Bose–Bose mixture on the kagome lattice at filling 1/2 + 1/2

Each site of the infinite kagome lattice (corner-sharing triangles) holds any number of bosons a and b, with n = n_a + n_b. A site has 4 neighbours.
H = −Σ_⟨ij⟩ K_ij + Σ u_i, with K_ij = a_i†a_j + ¼b_i†b_j + h.c. and u = 4n_a(n_a − 1) + 8n_b(n_b − 1) + 4n_a n_b.
Bound e, the lowest energy per site at mean density ⟨n_a⟩ = 1/2 and ⟨n_b⟩ = 1/2.

Bounds and percentage ranges are rounded outwards (lower ends down, upper ends up). Gaps and other percentages come from the printed numbers.

Anderson's bound writes H as a sum of overlapping cluster Hamiltonians h, each at least its lowest level. A chemical potential handles the density: replacing u by v = u + n_a − n_b shifts e by 0. Each h conserves N = Σ n, so small N can be diagonalized (levels at or near the minimum are rounded down, to certified floors). For the tail of large N, h is bounded by a sum of one-site floors, since K_ij ≤ κ_i + κ_j with κ = n_a + ¼n_b, and minimizing over the composition gives u ≥ (7/2)n² − 4n_a − 8n_b. Of the coefficients of n_a and n_b, the lower is used for n.
A bond has h = −K₁₂ + ¼(v₁ + v₂). On |a, b⟩, |ab, 0⟩ (symmetrized) it is [0, −5/4; −5/4, 1]. For N = 0…5 the lowest levels, with their (N_a, N_b), are 0, −0.75 (1, 0), −0.8463 (1, 1), −0.314 (1, 2), 0.7 (2, 2), 2.721 (3, 2). For whole n the floor is 0.875n² − 2.5n ≥ 2n − 5.625 on each end, so h ≥ 2N − 11.25, which is at least 0.75 from N = 6 on. So e ≥ 2 × (−0.8463) ≥ −1.693.

For the star of bonds around a site, let h be 0.6u − 0.13n_a − 1.07n_b at the centre, plus the mean of 0.4u + 0.47n_a − 0.54n_b − 2K over its 4 neighbours. For N = 0…8 the lowest levels, with their (N_a, N_b), are 0, −1.133 (0, 1), −1.483 (1, 1), −1.715 (2, 1), −1.809 (3, 1), −1.8122 (2, 3), −1.714 (2, 4), −1.512 (3, 4), −1.153 (4, 4), and none is below −0.617 from there to N = 15. For whole n the floor is 2.1n² − 6.37n ≥ 1.4n − 7.14 on the centre and 0.35n² − 1.06n ≥ 1.4n − 4.24 on each of 4 tips, so h ≥ 1.4N − 24.1, which is at least −1.7 from N = 16 on. The stars add up to H with u replaced by u + 0.34n_a − 1.61n_b, so e ≥ 0.635 − 1.8122 ≥ −1.178.

Trial states bound e from above. The best Gutzwiller product of one-site states that was found has probabilities P(0), P(1), … ≈ 0.184, 0.640, 0.168, 0.008, <0.001, … with |⟨a⟩| = 0.64 and |⟨b⟩| = 0.50. From its unrounded amplitudes, on-site energy 0.958 and hopping −1.881 give e ≤ −0.923. Products of clusters of 2 sites, holding 1/4 of the bonds, give −0.939. Those of 3 sites, holding 1/2 of the bonds, give −0.963.

In the table, a cluster's bonds first have equal weights within a class, each with its share of its ends. Then each u, n_a, n_b and bond gets its own weight. The chemical potential is optimized for every entry. Sectors up to the listed N are certified one by one, on symmetric states, which hold the lowest level by Perron–Frobenius. Gaps from the reweighted bounds to −0.963 are relative to T = 1.89, the size of the hopping energy in the cluster product.
clusters | sites | N ≤ | states in the largest sector | e ≥ (equal) | e ≥ (reweighted) | gap | seconds
bonds | 2 | 18 | 50 | −1.693 | −1.693 | 39% | 0.8
pairs of adjacent bonds | 3 | 10 | 225 | −1.376 | −1.361 | 21% | 0.8
triangles | 3 | 10 | 78 | −1.353 | −1.353 | 21% | 0.2
stars | 5 | 15 | 8579 | −1.185 | −1.178 | 11% | 10

Once averaged over the lattice's symmetries, a state has the same ⟨n⟩, ⟨u⟩ and ⟨K⟩ throughout each class, and reweighting exploits that. The optimum of the equally weighted stars has these uncertified averages:
part | averages | its best share of the class's u or K
α: 1 site of degree 4 | ⟨n⟩ = 1.00, ⟨u⟩ = 0.90 | 0.60
β: 4 sites of degree 1 | ⟨n⟩ = 1.00, ⟨u⟩ = 0.74 | 0.40
4 bonds α–β | ⟨K⟩ = 1.00 | 1.00
After reweighting, ⟨u⟩ = 0.83 on sites and ⟨K⟩ = 1.00 on bonds. Leaving the weights of n or of u unoptimized gives −1.180 or −1.185. With all weights free, also making equivalent sites agree on every P(n) up to n = 4 gives −1.177. At the reweighted optimum (−1.178) the 5-site cluster has N = 5, and P(n) ≈ 0.171, 0.662, 0.162, 0.005, <0.001, … on a site of degree 4, against 0.181, 0.646, 0.166, 0.007, <0.001, … in the cluster product. Thus −1.177 ≤ e ≤ −0.963, and the Gutzwiller bound is too high by 2.1% to 14% of T.

With the hopping scaled by s, using reweighted triangles:
s | e ≥ | Gutzwiller e ≤
1/4 | −0.101 | 0.000
1/2 | −0.408 | −0.117
3/4 | −0.848 | −0.477
5/4 | −1.890 | −1.409
3/2 | −2.446 | −1.920
2 | −3.591 | −2.985
As e is concave in s, the true hopping energy at s = 1 is at least (−3.591 + 0.963)/1 = −2.628 and at most (−0.963 + 0.101)/0.75 < −1.149.